Ground-state energy in 9 dimensions of matter with the softened repulsion 1/(r² + 1)⁶

Identical classical particles lie in 9 dimensions at mean density 1, with the pair energy v(r) = 1/(r² + 1)⁶. Bound e₀, the infimum of the energy per particle e over all periodic configurations, with any cell and any number of particles in it.

Bounds are rounded outwards (lower ones down, upper ones up). Gaps come from the printed bounds.

The potential is a mixture of Gaussians, v = ∫ exp(−τr²) dμ with dμ = τ⁵ exp(−τ) dτ/Γ(6). Each is positive and has a positive transform, so it contributes at least the larger of 0 and [(π/τ)^(9/2) − 1]/2. So split v at τ = π into the narrow part s and the wide part w, with ŵ(k) = ∫₀^π (π/τ)^(9/2) exp(−π²k²/τ) dμ. Poisson summation gives
e = b + ½ Σ n s(r) + ½ Σ m ŵ(k),
where n is the mean number of partners at distance r, m ≥ 0 is the Bragg intensity at |k| > 0 (1 for each reciprocal vector of a lattice), and transforms use exp(−2πik·x). Both sums are nonnegative, as in Onsager's argument, so e₀ ≥ b = [ŵ(0) − w(0)]/2 ≈ (1.1493376 − 0.0988609)/2, which rounds down to 0.5252383.

The lowest six of 8 crystals, with both sums taken over all shells and their tails bounded:
crystal | first two r (n) | ½ Σ n s | first two k (m) | ½ Σ m ŵ | e, at most
D₉⁺ | 1.414 (144), 1.5 (256) | 0.015741 | 1.414 (144), 1.5 (256) | 0.013424 | 0.554404
A₉⁺² | 1.344 (90), 1.503 (252) | 0.018244 | 1.331 (90), 1.488 (90) | 0.015636 | 0.559119
A₉⁺⁵ | 1.331 (90), 1.488 (90) | 0.018535 | 1.344 (90), 1.503 (252) | 0.015427 | 0.559201
D₉ | 1.309 (144), 1.852 (2034) | 0.027347 | 1.08 (18), 1.527 (144) | 0.027919 | 0.580505
D₉* | 1.08 (18), 1.527 (144) | 0.034651 | 1.309 (144), 1.852 (2034) | 0.022777 | 0.582667
A₉ | 1.244 (90), 1.76 (1260) | 0.032897 | 1.078 (20), 1.438 (90) | 0.031493 | 0.589629

The sums can't both be small. For any radial Schwartz function g, Σ n g(r) − Σ m ĝ(k) = ĝ(0) − g(0), so g ≤ s and ĝ ≥ −ŵ give Cohn and Kumar's bound e₀ ≥ b + [ĝ(0) − g(0)]/2. One shell, the same in r and k, satisfies this identity for every cubic in x = πr² times e⁻ˣ if 8x² − 78x + 143 = 0 and n = m = eˣ/((4/9)x − 1). The larger root is x = 7.302, so r = 1.5246 and n = 660.6. A cubic can thus gain at most (660.6/2)(3.857×10⁻⁵ + 3.327×10⁻⁵), which rounds up to 0.0238. With x = πr² and y = πk², the transform takes x, x², x³ times e⁻ˣ to 4.5 − y, 24.75 − 11y + y², 160.875 − 107.25y + 19.5y² − y³ times e⁻ʸ. So
g = (−0.0182 + 0.00178x + 0.00495x² − 0.000519x³) e⁻ˣ has
ĝ = (0.028828375 − 0.00056725y − 0.0051705y² + 0.000519y³) e⁻ʸ.
Interval arithmetic proves both inequalities for this pair, which gains 0.0235141875: e₀ ≥ 0.5487.

Optimized polynomials, verified in the same way. Gaps are relative to the correlation energy, 0.08314, by which the upper bound undercuts the 0.63754 of uncorrelated particles. The shells (uncertified) are the first with a weight over 0.001 in the relaxed optimum, the cheapest n, m ≥ 0 that obey Poisson's formula to that degree. No configuration need have them.
degree | r (n) | k (m) | lower bound | gap | seconds
3 | 1.525 (661) | 1.525 (661) | 0.54896 | 6.5% | 0.08
7 | 1.474 (437), 2.114 (7732) | 1.474 (437), 2.114 (7732) | 0.55267 | 2.1% | 0.09
11 | 1.464 (402), 2.053 (5143) | 1.464 (402), 2.053 (5143) | 0.55337 | 1.2% | 0.1
19 | 1.461 (391), 2.032 (4417) | 1.461 (391), 2.032 (4417) | 0.553589 | 0.98% | 0.2
31 | 1.46 (390), 2.03 (4348) | 1.46 (390), 2.03 (4348) | 0.553606 | 0.96% | 0.4
So 0.553606 ≤ e₀ ≤ 0.554404.

On the D₉⁺ crystal, the slack n (s − g)/2 or m (ŵ + ĝ)/2 of the last g is shared as 29.6% at r = 1.414, 18.2% at r = 1.5, 1.8% at r = 2, 27.7% at k = 1.414, 17.3% at k = 1.5, 1.7% at k = 2 and 3.7% farther out.

With the g of degree 31, Σ n (s − g) is at most twice the gap of 0.000798 in any configuration at least as good as the best crystal here. For r ≤ 1.15, s − g ≥ 0.00093, so a particle averages at most 1.8 partners there, where an ideal gas has 12.